Quantum Max Cut on a graph with 8 vertices and 14 edges

On 8 qubits, hᵢⱼ = (1 − SWAPᵢⱼ)/2 projects on a singlet. Bound the top eigenvalue λ of Σ hᵢⱼ over the 14 edges 1–2, 1–5, 2–3, 2–4, 2–7, 3–4, 3–6, 4–5, 4–8, 5–6, 5–8, 6–7, 6–8, 7–8.

Bounds are rounded outwards (lower ones down, upper ones up). Percentages come from the printed bounds, and the share of λ that the matching achieves is rounded down.

Any state's score bounds λ from below. A maximum cut, {1,4,6,7} | {2,3,5,8}, misses 2–3, 5–8, 6–7, and scores 11/2 as a product state. Singlets on the matching 1–5, 2–7, 3–6, 4–8 leave 1/4 on the other edges, and score 4 + 10/4 = 6.5.

From above, a star of d edges has Σh ≤ (d+1)/2, so the positive parts of 2⟨h⟩ − 1 form a fractional matching. Its dual, yᵢ + yⱼ ≥ 1 with y = 1/2 on every vertex, gives λ ≤ (14 + 4)/2 = 9.

Squares of Hermitian operators are nonnegative, and expand by h² = h and {hᵢⱼ, hᵢₖ} = (hᵢⱼ + hᵢₖ − hⱼₖ)/2.
  (3 − 2(h₁₂ + h₁₅))² = 9 − 6(h₁₂ + h₁₅) − 2h₂₅, weight 31
  (7 − 3h₁₂ − 2(h₂₃ + h₂₄) − 4h₂₇)² = 49 − 21h₁₂ − 15(h₂₃ + h₂₄) − 26h₂₇ − 3(h₁₃ + h₁₄) − 6h₁₇ − 2h₃₄ − 4(h₃₇ + h₄₇), weight 2
  (6 − 2h₂₃ − 3h₃₄ − 4h₃₆)² = 36 − 13h₂₃ − 18h₃₄ − 22h₃₆ − 3h₂₄ − 4h₂₆ − 6h₄₆, weight 1
  (5 − h₂₄ − 2(h₃₄ + h₄₅) − 3h₄₈)² = 25 − 5.5h₂₄ − 10(h₃₄ + h₄₅) − 13.5h₄₈ − (h₂₃ + h₂₅) − 1.5h₂₈ − 2h₃₅ − 3(h₃₈ + h₅₈), weight 2
  (2 − (h₁₅ + h₄₅ + h₅₆))² = 4 − 2(h₁₅ + h₄₅ + h₅₆) − 0.5(h₁₄ + h₁₆ + h₄₆), weight 21
  (10 − 6h₃₆ − 5h₅₆ − 2h₆₇ − 4h₆₈)² = 100 − 51h₃₆ − 45h₅₆ − 21h₆₇ − 38h₆₈ − 15h₃₅ − 6h₃₇ − 12h₃₈ − 5h₅₇ − 10h₅₈ − 4h₇₈, weight 4
  (5 − 3(h₂₇ + h₇₈) − 2h₆₇)² = 25 − 13.5(h₂₇ + h₇₈) − 10h₆₇ − 3(h₂₆ + h₆₈) − 4.5h₂₈, weight 13
  (4 − 2(h₄₈ + h₆₈ + h₇₈) − h₅₈)² = 16 − 7(h₄₈ + h₆₈ + h₇₈) − 4h₅₈ − (h₄₅ + h₅₆ + h₅₇) − 2(h₄₆ + h₄₇ + h₆₇), weight 5
  (3 − 2(h₂₃ + h₂₄ + h₃₄))² = 9 − 6(h₂₃ + h₂₄ + h₃₄), weight 31
  (3 − 2(h₄₅ + h₄₈ + h₅₈))² = 9 − 6(h₄₅ + h₄₈ + h₅₈), weight 27
The weighted sum is ≥ 0, with constant 31×9 + 2×49 + 36 + 2×25 + 21×4 + 4×100 + 13×25 + 5×16 + 31×9 + 27×9 = 1874. Dropping non-edges, each coefficient of −h should reach 228:
  1–2: 31×6 + 2×21 = 228
  1–5: 31×6 + 21×2 = 228
  2–3: 2×15 + 13 + 2×1 + 31×6 = 231
  2–4: 2×15 + 3 + 2×5.5 + 31×6 = 230
  2–7: 2×26 + 13×13.5 = 227.5, short by 0.5
  3–4: 2×2 + 18 + 2×10 + 31×6 = 228
  3–6: 22 + 4×51 = 226, short by 2
  4–5: 2×10 + 21×2 + 5×1 + 27×6 = 229
  4–8: 2×13.5 + 5×7 + 27×6 = 224, short by 4
  5–6: 21×2 + 4×45 + 5×1 = 227, short by 1
  5–8: 2×3 + 4×10 + 5×4 + 27×6 = 228
  6–7: 4×21 + 13×10 + 5×2 = 224, short by 4
  6–8: 4×38 + 13×3 + 5×7 = 226, short by 2
  7–8: 4×4 + 13×13.5 + 5×7 = 226.5, short by 1.5
Since h ≤ 1, λ ≤ (1874 + 15)/228 < 8.2851.

Diagonalization certifies 7.54013 ≤ λ ≤ 7.54014. Measured from the lower end, the stars are 19% off and these squares 9.9%. At level k of a hierarchy, a semidefinite program finds the best sum of squares of degree-k polynomials in Paulis or swaps:
  Pauli level 1 (28 moments): λ ≤ 9.9419, 32% off
  swap level 1 (238 moments): λ ≤ 7.6364, 1.3% off
  Pauli level 2 (238 moments, 0.1 s): λ ≤ 7.5629, 0.30% off
  swap level 1 plus products of two edges (642 moments, 0.9 s): λ ≤ 7.54014, <0.001% off

Uncertified ⟨h⟩ at swap level 1 (in brackets, the top eigenstate): 0.60 (0.57) on 1–2, 0.76 (0.81) on 1–5, 0.34 (0.26) on 2–3, 0.51 (0.57) on 2–4, 0.70 (0.71) on 2–7, 0.55 (0.51) on 3–4, 0.82 (0.87) on 3–6, 0.53 (0.56) on 4–5, 0.65 (0.65) on 4–8, 0.53 (0.50) on 5–6, 0.23 (0.12) on 5–8, 0.34 (0.28) on 6–7, 0.39 (0.39) on 6–8, 0.69 (0.73) on 7–8. The relaxation puts 7.561 on the 21 pairs within {2…8}, where a total spin ≥ 1/2 allows (7 − 1)(7 + 3)/8 = 7.5. That constraint alone gives 7.6231, closing 14% of the gap.

Total spin 4 scores 0. For each lower total spin S, the top eigenvalue, and its bound from swap level 1 with ⟨hS²⟩ = S(S+1)⟨h⟩ imposed:
  S = 3, irrep [7,1], dimension 8 − 1 = 7: 3.054; bound 3.070
  S = 2, irrep [6,2], dimension 28 − 8 = 20: 5.430; bound 5.515
  S = 1, irrep [5,3], dimension 56 − 28 = 28: 6.952; bound 7.077
  S = 0, irrep [4,4], dimension 70 − 56 = 14: 7.540; bound 7.585
Only S = 0 has a bound reaching λ.

By the printed squares alone, the matching achieves 6.5/8.2851 ≥ 78.4% of λ.